Temple and Schur bounds for Ni₅Cr as a singly bridged pair of triangles

Sites 1, 2, 4, 5, 6 are Ni²⁺ (s = 1); site 3 is Cr³⁺ (s = 3/2). H = Σ J Sᵢ·Sⱼ over 7 bonds (model values, cm⁻¹):
J = 20 on 1–2
J = 16 on 3–4
J = 10 on 4–6, 5–6
J = 8 on 4–5
J = −4 on 1–3
J = −3 on 2–3
Bound E(S), the lowest energy of total spin S, and find the ground state's spin.

Bounds are rounded outwards (lower ones down, upper ones up), and the squared elements w and the terms of Schur's sum are rounded up. Errors and differences come from the printed numbers.

With S(…) summing spins, H is H₀ = 20 S₁·S₂ + 10 S₅·S₆ + 10 S(3,5,6)·S₄ plus V = −4 S₁·S₃ − 3 S₂·S₃ + 6 S₃·S₄ − 2 S₄·S₅. If S(1,2), S(5,6), S(3,5,6) and S(3,4,5,6) have spins a, b, c and d, H₀ has Kambe's levels ε = 10 a(a+1) + 5 b(b+1) − 5 c(c+1) + 5 d(d+1) − 70. Piece by piece,
  −4 S₁·S₃ ≥ −4×1×(3/2) = −6
  −3 S₂·S₃ ≥ −3×1×(3/2) = −4.5
  6 S₃·S₄ ≥ −6×1×(3/2 + 1) = −15
  −2 S₄·S₅ ≥ −2×1×1 = −2
So V ≥ −6 − 4.5 − 15 − 2 = −27.5.

By Weyl, a sector's nth level is at least its nth ε − 27.5; ρ is this bound for n = 2. Its first Kambe state has ⟨H⟩ = η ≥ E, where each bond of V adds J × projection factors × the dot product of the groups it joins. V's squared elements w to other states follow from 6j symbols, and only nonzero ones are listed. Temple gives E ≥ η − Σw/(ρ − η) if η < ρ. The Schur complement gives E ≥ L if L < ρ and Σ w/(ε − 27.5 − L) ≤ η − L.

S = 1/2, 30 multiplets: (a, b, c, d) = (0, 0, 3/2, 1/2) at ε = −85, (0, 1, 3/2, 1/2) at −75, (1, 0, 3/2, 1/2) at −65, (1, 1, 5/2, 3/2) at −65, …
  η = −85 + 0 + 0 + 6×(−5/2) + 0 = −100, and ρ = −102.5.
  To (0, 1, 3/2, 1/2) at −75: w = 2²×10/9 < 4.445
  To (1, 0, 3/2, 1/2) at −65: w = (−4 + 3)²×25/18 < 1.389
  To (0, 1, 1/2, 1/2) at −60: w = 2²×2/9 < 0.8889
  To (1, 0, 3/2, 3/2) at −50: w = (−4 + 3)²×10/9 < 1.112
  Temple fails, as η ≥ ρ.
  Schur: L = −103.757 works, as 4.445/1.257 + 1.389/11.257 + 0.8889/16.257 + 1.112/26.257 ≤ 3.5362 + 0.1234 + 0.0547 + 0.0424 = 3.7567 ≤ 3.757.

S = 3/2, 46 multiplets: (a, b, c, d) = (0, 1, 5/2, 3/2) at ε = −85, (0, 0, 3/2, 3/2) at −70, (0, 2, 5/2, 3/2) at −65, (1, 0, 3/2, 1/2) at −65, …
  η = −85 + 0 + 0 + 6×(3/5)×(−7/2) − 2×(1/5)×(−7/2) = −96.2, and ρ = −97.5.
  To (0, 0, 3/2, 3/2) at −70: w = 2²×3/5 = 2.4
  To (0, 2, 5/2, 3/2) at −65: w = 2²×21/100 = 0.84
  To (1, 1, 5/2, 3/2) at −65: w = (−4 + 3)²×441/250 = 1.764
  To (0, 1, 3/2, 3/2) at −60: w = (2×6 + 2)²×27/200 = 26.46
  To (1, 1, 3/2, 1/2) at −55: w = (−4 + 3)²×3/10 = 0.3
  To (0, 2, 3/2, 3/2) at −40: w = 2²×3/200 = 0.06
  To (1, 1, 3/2, 3/2) at −40: w = (−4 + 3)²×12/125 = 0.096
  To (1, 1, 5/2, 5/2) at −40: w = (−4 + 3)²×42/125 = 0.336
  To (1, 1, 3/2, 5/2) at −15: w = (−4 + 3)²×1/250 = 0.004
  Temple fails, as η ≥ ρ.
  Schur: L = −99.791 works, as 2.4/2.291 + 0.84/7.291 + 1.764/7.291 + 26.46/12.291 + 0.3/17.291 + 0.06/32.291 + 0.096/32.291 + 0.336/32.291 + 0.004/57.291 ≤ 1.0476 + 0.1153 + 0.242 + 2.1528 + 0.0174 + 0.0019 + 0.003 + 0.0105 + 0.0001 = 3.5906 ≤ 3.591.

S = 5/2, 44 multiplets: (a, b, c, d) = (0, 2, 7/2, 5/2) at ε = −75, (1, 1, 5/2, 3/2) at −65, (0, 1, 5/2, 5/2) at −60, (1, 2, 7/2, 5/2) at −55, …
  η = −75 + 0 + 0 + 6×(3/7)×(−9/2) − 2×(2/7)×(−9/2) = −84, and ρ = −92.5.
  To (0, 1, 5/2, 5/2) at −60: w = 2²×10/21 < 1.905
  To (1, 2, 7/2, 5/2) at −55: w = (−4 + 3)²×1215/686 < 1.772
  To (1, 2, 5/2, 3/2) at −45: w = (−4 + 3)²×32/63 < 0.508
  To (0, 2, 5/2, 5/2) at −40: w = (2×6 + 2)²×10/49 = 40
  To (1, 2, 5/2, 5/2) at −20: w = (−4 + 3)²×64/1029 < 0.0622
  To (1, 2, 7/2, 7/2) at −20: w = (−4 + 3)²×54/343 < 0.1575
  To (1, 2, 5/2, 7/2) at 15: w = (−4 + 3)²×4/3087 < 0.001296
  Temple fails, as η ≥ ρ.
  Schur: L = −92.501 works, as 1.905/5.001 + 1.772/10.001 + 0.508/20.001 + 40/25.001 + 0.0622/45.001 + 0.1575/45.001 + 0.001296/80.001 ≤ 0.381 + 0.1772 + 0.0254 + 1.6 + 0.0014 + 0.0035 + 0.0001 = 2.1886 ≤ 8.501. Only L < ρ stops L from rising, although V doesn't couple the first state to the second.

Diagonalization certifies −100.38056 ≤ E(1/2) ≤ −100.38055. Errors from that upper end, relative to η − E ≈ −100 + 100.38055 = 0.38055, with Schur and Ritz keeping the lowest Kambe states exactly:
  Weyl: ≥ −112.5 (3185%)
  1 state: ≥ −103.757 (887%), ≤ −100 (100%)
  2 states: ≥ −100.523 (37%), ≤ −100.297 (22%)
  4 states: ≥ −100.420 (10%), ≤ −100.349 (8.3%)
  5 states: ≥ −100.418 (9.8%), ≤ −100.350 (8.0%)
  9 states: ≥ −100.38119 (0.17%), ≤ −100.37987 (0.18%)
  17 states: ≥ −100.38057 (<0.01%), ≤ −100.38052 (<0.01%)
Second-order perturbation theory, −100 − 4.445/10 − 1.389/20 − 0.8889/25 − 1.112/35 ≈ −100.581, is too low by 53% of η − E.

For other spins Weyl gives E(7/2) ≥ −82.5 from (1, 2, 7/2, 5/2), E(9/2) ≥ −47.5 from (1, 2, 7/2, 7/2), E(11/2) ≥ −7.5 from (2, 2, 7/2, 7/2), and no less for the rest. So S = 1/2 is lowest, by between −99.791 + 100.38055 = 0.58955 and −96.2 + 100.38056 = 4.18056 cm⁻¹.